Quantum Max Cut on a graph with 7 vertices and 13 edges

On 7 qubits, hᵢⱼ = (1 − SWAPᵢⱼ)/2 projects on a singlet. Bound the top eigenvalue λ of Σ hᵢⱼ over the 13 edges 1–2, 1–4, 2–3, 2–4, 2–5, 2–6, 3–4, 3–7, 4–5, 4–6, 5–6, 5–7, 6–7.

Bounds are rounded outwards (lower ones down, upper ones up). Percentages come from the printed bounds, and the share of λ that the matching achieves is rounded down.

Any state's score bounds λ from below. A maximum cut, {1,3,5,6} | {2,4,7}, misses 2–4, 5–6, and scores 11/2 as a product state. Singlets on the matching 2–6, 3–7, 4–5 leave 1/4 on the other edges, and score 3 + 10/4 = 5.5.

From above, a star of d edges has Σh ≤ (d+1)/2, so the positive parts of 2⟨h⟩ − 1 form a fractional matching. Its dual, yᵢ + yⱼ ≥ 1 with y = 1/2 on every vertex, gives λ ≤ (13 + 3.5)/2 = 8.25.

Squares of Hermitian operators are nonnegative, and expand by h² = h and {hᵢⱼ, hᵢₖ} = (hᵢⱼ + hᵢₖ − hⱼₖ)/2. Images are under the 4 symmetries generated by (5 6) and (2 4).
  (9 − 4(h₁₂ + h₂₅ + h₂₆) − 3h₂₃ − 5h₂₄)² = 81 − 24(h₁₂ + h₂₅ + h₂₆) − 19.5h₂₃ − 27.5h₂₄ − 6(h₁₃ + h₃₅ + h₃₆) − 10(h₁₄ + h₄₅ + h₄₆) − 8(h₁₅ + h₁₆ + h₅₆) − 7.5h₃₄, weight 24, 2 images
  (5 − 2(h₂₃ + h₃₄) − 3h₃₇)² = 25 − 11(h₂₃ + h₃₄) − 15h₃₇ − 2h₂₄ − 3(h₂₇ + h₄₇), weight 15
  (10 − 6h₃₇ − 5(h₅₇ + h₆₇))² = 100 − 54h₃₇ − 47.5(h₅₇ + h₆₇) − 15(h₃₅ + h₃₆) − 12.5h₅₆, weight 11
  (3 − 2(h₅₆ + h₅₇ + h₆₇))² = 9 − 6(h₅₆ + h₅₇ + h₆₇), weight 49
The weighted sum is ≥ 0, with constant 2×24×81 + 15×25 + 11×100 + 49×9 = 5804. Dropping non-edges, each coefficient of −h should reach 816:
  1–2, 1–4: 24×24 + 24×10 = 816
  2–3, 3–4: 24×19.5 + 24×7.5 + 15×11 = 813, short by 3 each
  2–4: 2×24×27.5 + 15×2 = 1350
  2–5, 2–6, 4–5, 4–6: 24×24 + 24×10 = 816
  3–7: 15×15 + 11×54 = 819
  5–6: 2×24×8 + 11×12.5 + 49×6 = 815.5, short by 0.5
  5–7, 6–7: 11×47.5 + 49×6 = 816.5
Since h ≤ 1, λ ≤ (5804 + 6.5)/816 < 7.1208.

Diagonalization certifies 6.95251 ≤ λ ≤ 6.95252. Measured from the lower end, the stars are 19% off and these squares 2.4%. At level k of a hierarchy, a semidefinite program finds the best sum of squares of degree-k polynomials in Paulis or swaps:
  Pauli level 1 (12 moments): λ ≤ 10.0001, 44% off
  swap level 1 (53 moments): λ ≤ 6.95287, 0.0052% off
  Pauli level 2 (53 moments): λ ≤ 6.95253, <0.001% off
  swap level 2 (89 moments, 0.4 s): λ ≤ 6.95252, <0.001% off

Total spin 7/2 scores 0. For each lower total spin S, the top eigenvalue, and its bound from swap level 1 with ⟨hS²⟩ = S(S+1)⟨h⟩ imposed:
  S = 5/2, irrep [6,1], dimension 7 − 1 = 6: x/2 ≈ 3.301, where x³ − 12x² + 42x − 42 = 0; bound 3.301
  S = 3/2, irrep [5,2], dimension 21 − 7 = 14: x/2 ≈ 5.610, where x⁴ − 32x³ + 372x² − 1852x + 3300 = 0; bound 5.613
  S = 1/2, irrep [4,3], dimension 35 − 21 = 14: x/2 ≈ 6.953, where x³ − 32x² + 330x − 1090 = 0; bound 6.953
Only S = 1/2 has a bound reaching λ.

By the printed squares alone, the matching achieves 5.5/7.1208 ≥ 77.2% of λ.